Two electrons in a plane and a fixed charge of 1.5, antisymmetric: a lower bound from the local energy, built term by term

Electrons 1 and 2 move in the xy plane around a fixed nucleus of charge 1.5. Their distances from it are a and b, and from each other u, and ∇ acts on the coordinates of both. E is the lowest level with orbital angular momentum 0 whose spatial wave function is antisymmetric in 1 and 2 and even under y → −y. In atomic units
  H = −∇²/2 + V, with V = −3/(2a) − 3/(2b) + 1/u.
A large variational calculation gives E ≈ −4.5863 (computed), and the continuum for this symmetry starts at −4.5. The task is to prove a lower bound without a basis set.

Use Hylleraas's coordinates s = a + b, t = a − b and u. Let p = ab, and let c = (a² + b² − u²)/(2ab) be the cosine of the angle at the nucleus. So V = 1/u − 3s/(2p), and the configurations are |t| ≤ u ≤ s. The lowest state is unique and has no nodes beyond those that its symmetry forces, so it is χ times a function of s, t and u that is even in t, where χ = st. As ∇²χ = 0, ∇²(χf) = χΔf, where Δf = ∇²f + 2∇χ·∇f/χ. Then
  |∇s|² = 2, |∇t|² = 2, |∇u|² = 2, ∇s·∇t = 0, ∇s·∇u = s(1 − c)/u, ∇t·∇u = t(1 + c)/u, Δs = 4/s + s/p, Δt = 4/t − t/p, Δu = 6/u.

The local energy of φ = χ exp(−S) is
  W = Hφ/φ = V + ΔS/2 − |∇S|²/2.
For any state ψ of this form, integration by parts gives ⟨ψ|H − W|ψ⟩ = ∫|∇ψ − ψ∇φ/φ|²/2 ≥ 0, so E ≥ inf W (Barta's inequality). Here S must be finite inside the region. It may have cusps, but no kink across a surface, which would add a delta function to W. W is concave in the coefficients of S, so optimizing them is a convex problem with one constraint for each configuration, and only a few constraints are active. Adding a multiple of f to S changes W at the rate Δf/2 − ∇S·∇f. It can raise the best bound by at most its coefficient times the sum of these rates, weighted by the active constraints' Lagrange multipliers. Limits are for ε → 0⁺. Where W diverges, the constraint is that its leading coefficient is not negative, and the rates are those of that coefficient. The rates use the printed coefficients. Multipliers and optimized values are only computed. The multipliers add up to 1, apart from those where W diverges, and negligible ones are left out. “Proved” means that W ≥ the bound, with its denominators cleared, was verified rigorously for all configurations by Bernstein subdivision. Proved bounds are rounded down, and the gaps and their percentages come from the bounds and E as printed.

Start with S = αs + βu, for which
  W = 2α/s + (3β + 1)/u − α² − β² − αβs(1 − c)/u + (α − 3)s/(2p).
With β = 0 and α = 3, E ≥ −9 is proved, which leaves a gap of 4.4 to the computed E.
At the optimum, the active constraints are:
  (1) s = 2/ε, t = 1/ε, u = 1/ε (both far away, in line on the same side of the nucleus): W → −α² − β², multiplier 1
  (2) s = 2 + ε, t = 2, u = 2 (electron 2 at the nucleus, in line on the same side of the nucleus): εW → α − 3, multiplier 6

Each new term comes from a scan of simple ones, with constants sized from the variational wave function. Every candidate in turn is added, with all the coefficients roughly optimized, and one is picked by how much of the gap it closes, with a penalty for a long Δf. The other candidates shown are sampled afterwards, favouring those that gain, but leaving out any that beat it or nearly tie. Pairs of the candidates shown are tried too, though some may be skipped. A pair is kept only if it looks clearly better than those tried that include the term picked and have no tiny coefficient. The search also tries dropping a term that it added earlier, or changing any constant in it. These tries are reported only when they are adopted.

Round 1. About 90 candidates are tried for a term γf, including these:
  f = t²u/s², Δf = 2t²(3 + 4c)/(s²u) + 12u/s² + 4t²u/s⁴ − 4t²u/(s²p).
  f = ln(200 + s² + t²), Δf = 8(800 + 3s² + 3t²)/(200 + s² + t²)².
  f = ln(3 + a) + ln(3 + b), Δf = 1/(a(3 + a)) + 2/(s(3 + a)) + 2/(t(3 + a)) − 1/(3 + a)² + 1/(b(3 + b)) + 2/(s(3 + b)) − 2/(t(3 + b)) − 1/(3 + b)².
  f = u²/(10 + s²), Δf = 16/(10 + s²) − 8s²(1 − c)/(10 + s²)² − 12u²/(10 + s²)² − 2s²u²/(p(10 + s²)²) + 16s²u²/(10 + s²)³.
  f = ln(1 + a) + ln(1 + b), Δf = 1/(a(1 + a)) + 2/(s(1 + a)) + 2/(t(1 + a)) − 1/(1 + a)² + 1/(b(1 + b)) + 2/(s(1 + b)) − 2/(t(1 + b)) − 1/(1 + b)².
With all the coefficients optimized again:
  f | rates at (1), (2) | weighted sum | best γ | bound
  t²u/s² | 1.5, −4 | −23 | −0.25 | −6.6
  ln(200 + s² + t²) | 0, 0 | 0 | no gain (meaning under about 1% of what is left to gain)
  ln(3 + a) + ln(3 + b) | 0, 0.33 | 2.0 | 11 | −5.3
  u²/(10 + s²) | 0, −0.082 | −0.49 | no gain
  ln(1 + a) + ln(1 + b) | 0, 1 | 6 | 2.9 | −5.8
Keep ln(3 + a) + ln(3 + b), so that S = αs + βu + γ(ln(3 + a) + ln(3 + b)).
With γ = 11, β = −0.004 and α = −0.5, E ≥ −5.27 is proved, which leaves a gap of 0.68.
At the optimum, the active constraints are:
  (1) s = 3.77, t = 3.48, u = 3.48 (in line on the same side of the nucleus): multiplier 0.51
  (2) s = 3.3, t = 3, u = 3.3 (in line on opposite sides of the nucleus): multiplier 0.46
  (3) s = 1/ε + 0.27, t = 1/ε, u = 1/ε (electron 1 far away, in line on the same side of the nucleus): multiplier 0.03
Constraint (3) lies on s = 1/ε + ℓ, t = 1/ε, u = 1/ε for some ℓ, where
  W → (α − 3)/ℓ + γ/(ℓ(3 + 0.5ℓ)) − γ/(2(3 + 0.5ℓ)²) − (α + 0.5γ/(3 + 0.5ℓ))² − (β − 0.5γ/(3 + 0.5ℓ))².

Round 2. About 90 candidates are tried for a term δf, including these:
  f = t⁴/(2 + s)⁴, Δf = 40t²/(2 + s)⁴ − 4t⁴/(p(2 + s)⁴) − 16t⁴/(s(2 + s)⁵) − 4st⁴/(p(2 + s)⁵) + 40t⁴/(2 + s)⁶.
  f = a²/(1 + a) + b²/(1 + b).
  f = u², Δf = 16. It makes ε²W → −4δ² at s = 1/ε, t = 0, u = 1/ε, so δ = 0.
  f = ln(1 + s − u), Δf = 4/(s(1 + s − u)) − 6/(u(1 + s − u)) + s/(p(1 + s − u)) − 4/(1 + s − u)² + 2s(1 − c)/(u(1 + s − u)²).
  f = ln(20 + s² + t²), Δf = 8(80 + 3s² + 3t²)/(20 + s² + t²)².
With all the coefficients optimized again:
  f | rates at (1), (2), (3) | weighted sum | best δ | bound
  t⁴/(2 + s)⁴ | 0.079, 0.11, 0 | 0.091 | 0.66 | −5.21
  a²/(1 + a) + b²/(1 + b) | 0.33, 0.29, 1.3 | 0.34 | 0.68 | −5.02
  ln(1 + s − u) | −3.3, 3.2, −3.1 | −0.30 | −0.21 | −5.22
  ln(20 + s² + t²) | −0.10, −0.10, 0 | −0.097 | −2.6 | −5.08
Keep a²/(1 + a) + b²/(1 + b), so that S = αs + βu + γ(ln(3 + a) + ln(3 + b)) + δ(a²/(1 + a) + b²/(1 + b)).
With δ = 0.7, γ = 13.3, β = −0.008 and α = −1.43, E ≥ −5.03 is proved, which leaves a gap of 0.44.
At the optimum, the active constraints are:
  (1) s = 2.97, t = 2.46, u = 2.97 (in line on opposite sides of the nucleus): multiplier 0.46
  (2) s = 3.4, t = 3, u = 3 (in line on the same side of the nucleus): multiplier 0.39
  (3) s = 1/ε + 0.3, t = 1/ε, u = 1/ε (electron 1 far away, in line on the same side of the nucleus): multiplier 0.15
  (4) s = 2 + ε, t = 2, u = 2 (electron 2 at the nucleus, in line on the same side of the nucleus): εW → α + γ/3 − 3, multiplier 0.98

Round 3. About 80 candidates are tried for a term ηf, including these:
  f = t²/(30 + s + u), Δf = 12/(30 + s + u) − 2t²/(p(30 + s + u)) − 4t²/(s(30 + s + u)²) − 2t²(5 + 2c)/(u(30 + s + u)²) − st²/(p(30 + s + u)²) + 4st²(1 − c)/(u(30 + s + u)³) + 8t²/(30 + s + u)³.
  f = t²/u, Δf = −2t²(3 + 2c)/u³ + 12/u − 2t²/(up).
  f = t⁴/s³, Δf = 40t²/s³ + 12t⁴/s⁵ − 7t⁴/(s³p).
  f = ln(20 + s² + t²).
  f = ln(20 + s), Δf = 4/(s(20 + s)) + s/(p(20 + s)) − 2/(20 + s)².
With all the coefficients optimized again:
  f | rates at (1), (2), (3), (4) | weighted sum | best η | bound
  t²/(30 + s + u) | 0.14, 0.020, −0.83, −0.12 | −0.17 | no gain
  t²/u | 4.2, −2.8, −3.0, −2 | −1.6 | −0.11 | −4.92
  t⁴/s³ | 7.9, 6.6, −1.8, −7 | −0.92 | −0.027 | −5.01
  ln(20 + s² + t²) | −0.15, −0.15, 0, 0 | −0.13 | −3.3 | −4.84
  ln(20 + s) | −0.0726, −0.0476, 0, 0.0455 | −0.0074 | no gain
Keep ln(20 + s² + t²), so that S = αs + βu + γ(ln(3 + a) + ln(3 + b)) + δ(a²/(1 + a) + b²/(1 + b)) + η ln(20 + s² + t²).
With η = −3.3, δ = 0.6, γ = 9, β = −0.012 and α = 0, E ≥ −4.84 is proved, which leaves a gap of 0.25.
At the optimum, the active constraints are:
  (1) s = 2.46, t = 1.9, u = 2.46 (in line on opposite sides of the nucleus): multiplier 0.5
  (2) s = 2.88, t = 2.46, u = 2.46 (in line on the same side of the nucleus): multiplier 0.42
  (3) s = 73.6, t = 73, u = 73 (in line on the same side of the nucleus): multiplier 0.08
  (4) s = 2 + ε, t = 2, u = 2 (electron 2 at the nucleus, in line on the same side of the nucleus): εW → α + γ/3 − 3, multiplier 1.1

Round 4. Try other constants in the term a²/(1 + a) + b²/(1 + b), written as a²/(k + a) + b²/(k + b):
  k = 0.2: −4.955
  k = 0.5: −4.880
  k = 3: −4.791
Keep k = 3, so that S = αs + βu + γ(ln(3 + a) + ln(3 + b)) + δ(a²/(3 + a) + b²/(3 + b)) + η ln(20 + s² + t²).
With η = −4.7, δ = 3.6, γ = 19, β = −0.014 and α = −3.33, E ≥ −4.8 is proved, which leaves a gap of 0.21.
At the optimum, the active constraints are:
  (1) s = 2.38, t = 1.74, u = 2.38 (in line on opposite sides of the nucleus): multiplier 0.5
  (2) s = 2.66, t = 2.34, u = 2.34 (in line on the same side of the nucleus): multiplier 0.42
  (3) s = 19.2, t = 18, u = 18 (in line on the same side of the nucleus): multiplier 0.08
  (4) s = 2 + ε, t = 2, u = 2 (electron 2 at the nucleus, in line on the same side of the nucleus): εW → α + γ/3 − 3, multiplier 1

Round 5. About 80 candidates are tried for a term ζf, including these:
  f = u²/s, Δf = 4(3 + c)/s − u²/(sp).
  f = t²/(30 + u²), Δf = 12/(30 + u²) − 2t²/(p(30 + u²)) − 8t²(3 + c)/(30 + u²)² + 16t²u²/(30 + u²)³.
  f = t²/(10 + u²), Δf = 12/(10 + u²) − 2t²/(p(10 + u²)) − 8t²(3 + c)/(10 + u²)² + 16t²u²/(10 + u²)³.
  f = ln(50 + s² + t²), Δf = 8(200 + 3s² + 3t²)/(50 + s² + t²)².
  f = t²/u.
  f = t²/(50 + t²), Δf = 12/(50 + t²) − 2t²/(p(50 + t²)) − 28t²/(50 + t²)² + 2t⁴/(p(50 + t²)²) + 16t⁴/(50 + t²)³.
With all the coefficients optimized again:
  f | rates at (1), (2), (3), (4) | weighted sum | best ζ | bound
  u²/s | −4.4, 6.8, 7.5, −1 | 0.26 | 0.027 | −4.788
  t²/(30 + u²) | 0.21, −0.084, −0.066, −0.12 | −0.056 | no gain
  t²/(10 + u²) | 0.59, −0.45, −0.085, −0.29 | −0.19 | no gain
  ln(50 + s² + t²) | 0.0049, 0.022, −0.051, 0 | 0.0076 | 5.9 | −4.758
  t²/u | 4.7, −3.7, 0.91, −2 | −1.1 | −0.11 | −4.768
  t²/(50 + t²) | 0.106, −0.00363, 0.0211, −0.0686 | −0.015 | no gain
Keep ln(50 + s² + t²), so that S = αs + βu + γ(ln(3 + a) + ln(3 + b)) + δ(a²/(3 + a) + b²/(3 + b)) + η ln(20 + s² + t²) + ζ ln(50 + s² + t²).
With ζ = 6, η = −7, δ = 4, γ = 22.7, β = −0.01 and α = −4.566, E ≥ −4.765 is proved, which leaves a gap of 0.18.
At the optimum, the active constraints are:
  (1) s = 2.29, t = 1.73, u = 2.29 (in line on opposite sides of the nucleus): multiplier 0.5
  (2) s = 7.7, t = 7, u = 7 (in line on the same side of the nucleus): multiplier 0.25
  (3) s = 2.53, t = 2.26, u = 2.26 (in line on the same side of the nucleus): multiplier 0.23
  (4) s = 1/ε + 1, t = 1/ε, u = 1/ε (electron 1 far away, in line on the same side of the nucleus): multiplier 0.02
  (5) s = 2 + ε, t = 2, u = 2 (electron 2 at the nucleus, in line on the same side of the nucleus): εW → α + γ/3 − 3, multiplier 1.1

Round 6. Try other constants in the term ln(20 + s² + t²), written as ln(k + s² + t²):
  k = 3: −4.687
  k = 10: −4.722
Keep k = 3, so that S = αs + βu + γ(ln(3 + a) + ln(3 + b)) + δ(a²/(3 + a) + b²/(3 + b)) + η ln(3 + s² + t²) + ζ ln(50 + s² + t²).
With ζ = −3.4, η = −1.64, δ = 4, γ = 21.3, β = −0.007 and α = −4.1, E ≥ −4.69 is proved, which leaves a gap of 0.10.
The search went further, but those steps are left out, as each gained little or was not proved.

In all, S = −4.1s − 0.007u + 21.3(ln(3 + a) + ln(3 + b)) + 4(a²/(3 + a) + b²/(3 + b)) − 1.64 ln(3 + s² + t²) − 3.4 ln(50 + s² + t²)
gives E ≥ −4.69. The gap is 2.3% of the first one, and 120% of the binding energy. Optimized, all the terms give −4.687, and leaving out one that was added earlier would give:
  without ln(3 + a) + ln(3 + b): −5.40
  without a²/(3 + a) + b²/(3 + b): −5.04
  without ln(3 + s² + t²): −4.89